Saturation field of competing exchange on the square-hexagon-dodecagon lattice with centred dodecagons, J = (−2, 1, 1, 1)

Spins 1/2 sit on the infinite square-hexagon-dodecagon lattice with centred dodecagons. Its 2D cell has 13 sites (A, B1 to B12), and B9(1,−1) is B9 shifted by (1,−1) cells. Each cell's 30 bonds form four symmetry classes:
class 1, J₁ = −2: B1–B3, B2–B9(1,−1), B4–B5, B6–B8(1,−1), B7–B12(0,−1), B10–B11(0,−1) (making dimers)
class 2, J₂ = 1: B1–B5, B2–B6, B3–B4, B7–B10, B8–B9, B11–B12 (making dimers)
class 3, J₃ = 1: B1–B2, B3–B7(1,0), B4–B8(1,0), B5–B11, B6–B10, B9–B12 (making dimers)
class 4, J₄ = 1: A–B1, A–B2, A–B3(−1,0), A–B4(−1,0), A–B5, A–B6, A–B7, A–B8, A–B9, A–B10, A–B11, A–B12 (spokes, making twelve-arm stars)
H = Σ J Sᵢ·Sⱼ − h Σ Sᶻᵢ counts each bond once, with ħ = 1. Bound h*, the least h at which the fully polarized state is a ground state.

Bounds are rounded outwards (lower ones down, upper ones up), and a tiny safety margin can shift even round values. Gaps come from the printed bounds.

Let p₁, p₂, p₃, p₄ average the singlet projector Π = 1/4 − S·S by class, and n average ν = 1/2 − Sᶻ. A cell's energy exceeds the polarized state's by 12p₁ − 6p₂ − 6p₃ − 12p₄ + 13hn. Since 0 ≤ Πᵢⱼ ≤ νᵢ + νⱼ, and the antiferromagnetic couplings sum to 12 at A and 3 at B1, h* ≤ 12.

Give a magnon, or one flipped spin, the amplitudes u = 12, −1, −1, −1, −1, −1, −1, −1, −1, −1, −1, −1, −1 on A, B1, B2, B3, B4, B5, B6, B7, B8, B9, B10, B11, B12 in every cell. A bond's Π is then (Δu)²/2, and by class Σ(Δu)² is 0, 0, 0 and 12 × 13² = 2028. So h* ≥ 2028/(2 × 156) = 13/2 = 6.5.

A search for compact bound states of two, three or four magnons found none that beats one magnon.

Spread the coefficients of 12p₁ − 6p₂ − 6p₃ − 12p₄ + 13hn over a cluster to make an operator W, perhaps with added terms whose weights cancel over equivalent places. If W ≥ 0, then summing its symmetry copies shows that no state lies below the polarized one, so h* ≤ h. Here is one of 12 clusters tried with tuned weights, the best trade-off of bound and simplicity in its size range:
I, a triangle with two of its twelve neighbours and two further sites: A, B1, B2, B5, B6, B4, B8(1,−1)
The table has the best h at which a search by Newton's method certified each, to 0.001, with the number of free weights in brackets.
cluster | sites | equal weights | tuned weights | added pair terms | added three-site terms | gap relative to 6.500 | seconds
I | 7 | 6.695 | 6.501 (3) | 6.501 (5) | 6.501 (6) | 0.015% | 0.6

At h = 6.51, number the sites of I from 1 to 7 and share out these weights evenly:
Π, class 1, total 12: 12 over 4–6, 5–7
Π, class 2, total −6: −6 over 2–4, 3–5
Π, class 3, total −6: −6 over 2–3
Π, class 4, total −12: −6 over 1–2, 1–3; −6 over 1–4, 1–5
ν, A sites, total 6.51: 6.51 over 1
ν, B sites, total 78.12: 39.1 over 2, 3; 39.02 over 4, 5; 0 over 6, 7
With 1 to 6 flipped spins, W's lowest levels are 0.010, 2.5, 5.1, 18, 36, 56, and no other sector of flipped spins goes below the least of them. Interval Cholesky factorization proves W ≥ 0.010 outside the polarized state, where it vanishes, so h* ≤ 6.51. The table's 6.501 comes from a separate certificate at that h, with the weights tuned to seven decimals.

The best upper bound is the table's entry for I with tuned weights, whose certificate isn't printed. So 6.500 ≤ h* ≤ 6.501. The two sides are only 0.001 apart.